Power iteration with two-sided bounds for atoms coupled to cavities on a star with three arms

The bonds ⟨ij⟩ are 1–2, 1–3, 1–4. N bosonic excitations hop by −Σ t(bᵢ†bⱼ + bⱼ†bᵢ). On sites 2, 3 and 4 a two-level atom holds at most one, at energy δ, and elsewhere a cavity holds any number, at energy 0. Enclose the lowest eigenvalue E₀ for
  (a) N = 3; t = 1; δ = 2
  (b) N = 3; t = 2; δ = −3
  (c) N = 3; t = 1; δ = −2
  (d) N = 3; t = 2; δ = −1

Bounds are rounded outwards (lower ones down, upper ones up). Percentages come from the rounded numbers as printed.

(a) Use the symmetric wavefunction ψ of the N positions, labelled by the sites' occupations. A hop from a site with n bosons then carries a factor n. No off-diagonal element is positive, so by Perron–Frobenius some ground state is nonnegative and has every symmetry. Up to the site permutations (2 3 4) and (2 3), the amplitudes (with their weights) are ψ₁ on 3000 (1), ψ₂ on 2100 (9), ψ₃ on 1110 (18), ψ₄ on 0111 (6). The weight w counts the configurations that share an amplitude, times N!/Π nᵢ!. H is symmetric for the squared norm Σ wψ², and ⟨H⟩ = Σ wψ(Hψ)/Σ wψ². On the amplitudes, H acts as
  (Hψ)₁ = −9ψ₂
  (Hψ)₂ = −ψ₁ + 2ψ₂ − 4ψ₃
  (Hψ)₃ = −2ψ₂ + 4ψ₃ − ψ₄
  (Hψ)₄ = −3ψ₃ + 6ψ₄

For any positive ψ, E₀ lies between the least and the greatest ratio Hψ/ψ (Collatz–Wielandt), taken entry by entry. A well-chosen constant minus H amplifies the ground state. Apply 4 − H repeatedly, removing common factors. Each row gives valid bounds, rounded outwards, with the first entry that sets each, and the best are kept:
ψ | Hψ | least ratio | greatest ratio
(1, 1, 1, 1) | (−9, −3, 1, 3) | −9.0000 (ψ₁) | 3.0000 (ψ₄)
(13, 7, 3, 1) | (−63, −11, −3, −3) | −4.8462 (ψ₁) | −1.0000 (ψ₃)
(115, 39, 15, 7) | (−351, −97, −25, −3) | −3.0522 (ψ₁) | −0.4285 (ψ₄)
(811, 253, 85, 31) | (−2277, −645, −197, −69) | −2.8077 (ψ₁) | −2.2258 (ψ₄)
The last ψ has ⟨H⟩ = −3629556/1369618 ≤ −2.6500.

Hence −2.8077 ≤ E₀ ≤ −2.6500, a gap of 6.0% of the trial energy's depth below the best unsymmetrized configuration (at 0). Numerically (uncertified) E₀ ≈ −2.6562, so the lower bound has 96% of the slack.

(b) Now
  (Hψ)₁ = −18ψ₂
  (Hψ)₂ = −2ψ₁ − 3ψ₂ − 8ψ₃
  (Hψ)₃ = −4ψ₂ − 6ψ₃ − 2ψ₄
  (Hψ)₄ = −6ψ₃ − 9ψ₄

Apply −2 − H repeatedly:
ψ | Hψ | least ratio | greatest ratio
(1, 1, 1, 1) | (−18, −13, −12, −15) | −18.0000 (ψ₁) | −12.0000 (ψ₃)
(16, 11, 10, 13) | (−198, −145, −130, −177) | −13.6154 (ψ₄) | −12.3750 (ψ₁)
(166, 123, 110, 151) | (−2214, −1581, −1454, −2019) | −13.3709 (ψ₄) | −12.8536 (ψ₂)
The last ψ has ⟨H⟩ = (−367524 − 1750167 − 2878920 − 1829214)/(27556 + 136161 + 217800 + 136806) ≤ −13.1690.

Hence −13.3709 ≤ E₀ ≤ −13.1690, a gap of 4.8% of the trial energy's depth below the best unsymmetrized configuration (at −9). Numerically E₀ ≈ −13.1745, so the lower bound has 97% of the slack.

(c) Now
  (Hψ)₁ = −9ψ₂
  (Hψ)₂ = −ψ₁ − 2ψ₂ − 4ψ₃
  (Hψ)₃ = −2ψ₂ − 4ψ₃ − ψ₄
  (Hψ)₄ = −3ψ₃ − 6ψ₄

Apply −2 − H repeatedly:
ψ | Hψ | least ratio | greatest ratio
(1, 1, 1, 1) | (−9, −7, −7, −9) | −9.0000 (ψ₁) | −7.0000 (ψ₂)
(7, 5, 5, 7) | (−45, −37, −37, −57) | −8.1429 (ψ₄) | −6.4285 (ψ₁)
(31, 27, 27, 43) | (−243, −193, −205, −339) | −7.8838 (ψ₄) | −7.1481 (ψ₂)
(181, 139, 151, 253) | (−1251, −1063, −1135, −1971) | −7.7906 (ψ₄) | −6.9116 (ψ₁)
The last ψ has ⟨H⟩ = −7633152/1001122 ≤ −7.6245.

Hence −7.7906 ≤ E₀ ≤ −7.6245, a gap of 10% of the trial energy's depth below the best unsymmetrized configuration (at −6). Numerically E₀ ≈ −7.6331, so the lower bound has 95% of the slack.

(d) Now
  (Hψ)₁ = −18ψ₂
  (Hψ)₂ = −2ψ₁ − ψ₂ − 8ψ₃
  (Hψ)₃ = −4ψ₂ − 2ψ₃ − 2ψ₄
  (Hψ)₄ = −6ψ₃ − 3ψ₄

Apply 1 − H repeatedly:
ψ | Hψ | least ratio | greatest ratio
(1, 1, 1, 1) | (−18, −11, −8, −9) | −18.0000 (ψ₁) | −8.0000 (ψ₃)
(19, 12, 9, 10) | (−216, −122, −86, −84) | −11.3685 (ψ₁) | −8.4000 (ψ₄)
(235, 134, 95, 94) | (−2412, −1364, −914, −852) | −10.2639 (ψ₁) | −9.0638 (ψ₄)
The last ψ has ⟨H⟩ = −4255272/432295 ≤ −9.8434.

Hence −10.2639 ≤ E₀ ≤ −9.8434, a gap of 6.1% of the trial energy's depth below the best unsymmetrized configuration (at −3). Numerically E₀ ≈ −9.8714, so the lower bound has 93% of the slack.